Is Seidl's plan optimal for five electrons with a softened Coulomb repulsion?

On a continuous line, the unit cells from x = 0 to 9 have constant densities ρ = A 0.7, B 0.3, C 0.3, D 0.65, E 0.95, F 0.9, G 0.45, H 0.25, J 0.5. Pairs at distance d repel with w = 1/√(d² + 6.25). V is the least mean repulsion of any plan, a joint distribution of the 5 positions with density ρ.

Bounds on V are rounded outwards (lower ones down, upper ones up), and percentages come from the printed numbers. Numbers after “at least” are rounded down, and those after “within” up, as is the constant κ.

With ∫xρ = 22.1 and ∫x²ρ ≈ 126.767, the mean d² of a pair is at most (1/2)(126.767 − 488.41/5) ≈ 14.54, which would need a fixed centre of mass. As w is falling and convex in d², V ≥ 2.193.

The running totals of ρ are 0.7, 1, 1.3, 1.95, 2.9, 3.8, 4.25, 4.5, 5. Seidl's plan puts particles where they reach t, t + 1, t + 2, t + 3 and t + 4, for t uniform in (0, 1), moving linearly through
t | positions | repulsion, at the unrounded positions
0 | 0, 2, 4.05, 5.11, 6.44 | 2.609
0.25 | 0.36, 2.83, 4.32, 5.39, 7 | 2.623
0.3 | 0.43, 3, 4.37, 5.44, 7.2 | 2.611
0.5 | 0.71, 3.31, 4.58, 5.67, 8 | 2.536
0.7 | 1, 3.62, 4.79, 5.89, 8.4 | 2.526
0.8 | 1.33, 3.77, 4.89, 6, 8.6 | 2.549
0.9 | 1.67, 3.92, 5, 6.22, 8.8 | 2.564
0.95 | 1.83, 4, 5.06, 6.33, 8.9 | 2.571
1 | 2, 4.05, 5.11, 6.44, 9 | 2.577
Integrating over t gives V ≤ 2.57179. The plan would be optimal if w were convex in d, but w is concave below d ≈ 1.77. The tangent at d = 3.19 stays under w down to 0, and using it on that stretch makes w convex and gives V ≥ 2.51997. The two differ because neighbours come within 1.06.

A plan on cell centres becomes a continuous one, with the same distances, when all particles slide together across their cells. This one gives V ≤ 2.582:
probability | cells | d | repulsion, rounded
0.05 | ACEFG | 2, 4, 5, 6, 2, 3, 4, 1, 2, 1 | 2.693
0.25 | ACEFH | 2, 4, 5, 7, 2, 3, 5, 1, 3, 2 | 2.525
0.2 | ADEFJ | 3, 4, 5, 8, 1, 2, 5, 1, 4, 3 | 2.468
0.2 | ADEGG | 3, 4, 6, 6, 1, 3, 3, 2, 2, 0 | 2.684
0.15 | BDEFJ | 2, 3, 4, 7, 1, 2, 5, 1, 4, 3 | 2.617
0.1 | BDFFJ | 2, 4, 4, 7, 2, 2, 5, 0, 3, 3 | 2.587
0.05 | BEEFJ | 3, 3, 4, 7, 0, 1, 4, 1, 4, 3 | 2.682

For a lower bound, take any plan and round each coordinate up or down at random, independently and without bias, to a mesh of spacing h. That adds a variance of h²/6 on average, so if w″ ≤ κ the repulsion rises by at most κh²/6 for each pair, or 5κh²/3 in all. Here w″ peaks at d² = 9.375, and κ = 0.013 suffices. Whatever the plan, each cell's weight goes equally to its ends, giving node occupations m. So for any potential u on the nodes, the rounded plan costs at least the mesh bound, Σmu + min(repulsion − Σu), minimized over all their configurations. For h = 1, with an optimal u rounded:
x = 0, 1, 2, 3, 4, 5, 6, 7, 8, 9: m = 0.35, 0.5, 0.3, 0.475, 0.8, 0.925, 0.675, 0.35, 0.375, 0.25; u = 0.042, 0.179, 0.33, 0.421, 0.498, 0.51, 0.449, 0.3, 0.138, 0
Rounded down, Σmu is 1.7331 and the minimum is 0.8246, with particles at 1, 4, 4, 6 and 8.

Finer meshes, with upper bounds from sliding plans across cells of side h (the best of which stands for V in gap/V), give
h | nodes | mesh bound | 5κh²/3, rounded up | V ≥ | V ≤ | gap/V | time
1 | 10 | 2.557 | 0.022 | 2.535 | 2.582 | 1.8% | 0.03 s
1/2 | 19 | 2.5655 | 0.0055 | 2.5600 | 2.5718 | 0.46% | 0.08 s
1/4 | 37 | 2.5674 | 0.0014 | 2.5660 | 2.5692 | 0.12% | 1 s
1/8 | 73 | 2.56803 | 0.00034 | 2.56769 | 2.56840 | 0.028% | 20 s

In the finest mesh plan, particles can coincide, and the centre of mass has variance 0.15, against 0.26 in Seidl's. A particle's mean distance to its nearest neighbour, by its cell, is (uncertified)
cell | A | B | C | D | E | F | G | H | J
Seidl's plan | 2.46 | 2.34 | 1.71 | 1.21 | 1.08 | 1.08 | 1.36 | 1.97 | 2.51
mesh plan | 2.58 | 2.09 | 1.70 | 1.11 | 0.72 | 0.82 | 0.96 | 2.19 | 2.67

The best of these bounds are 2.56769 ≤ V ≤ 2.56840, so Seidl's plan is too high by at least 0.13%. Changing the range in w = 1/√(d² + s), and taking the better of the mesh h = 1/8 and the bounds from Seidl's plan:
s | V ≥ | V ≤ | Seidl's plan | which is
1 | 3.5821 | 3.5865 | 3.5865 | within 0.13%, but not proved optimal
2.25 | 3.1975 | 3.1991 | 3.1991 | within 0.051%, but not proved optimal
16 | 1.9409 | 1.9412 | 1.9481 | too high by at least 0.35%
56.25 | 1.20557 | 1.20565 | 1.20901 | too high by at least 0.27%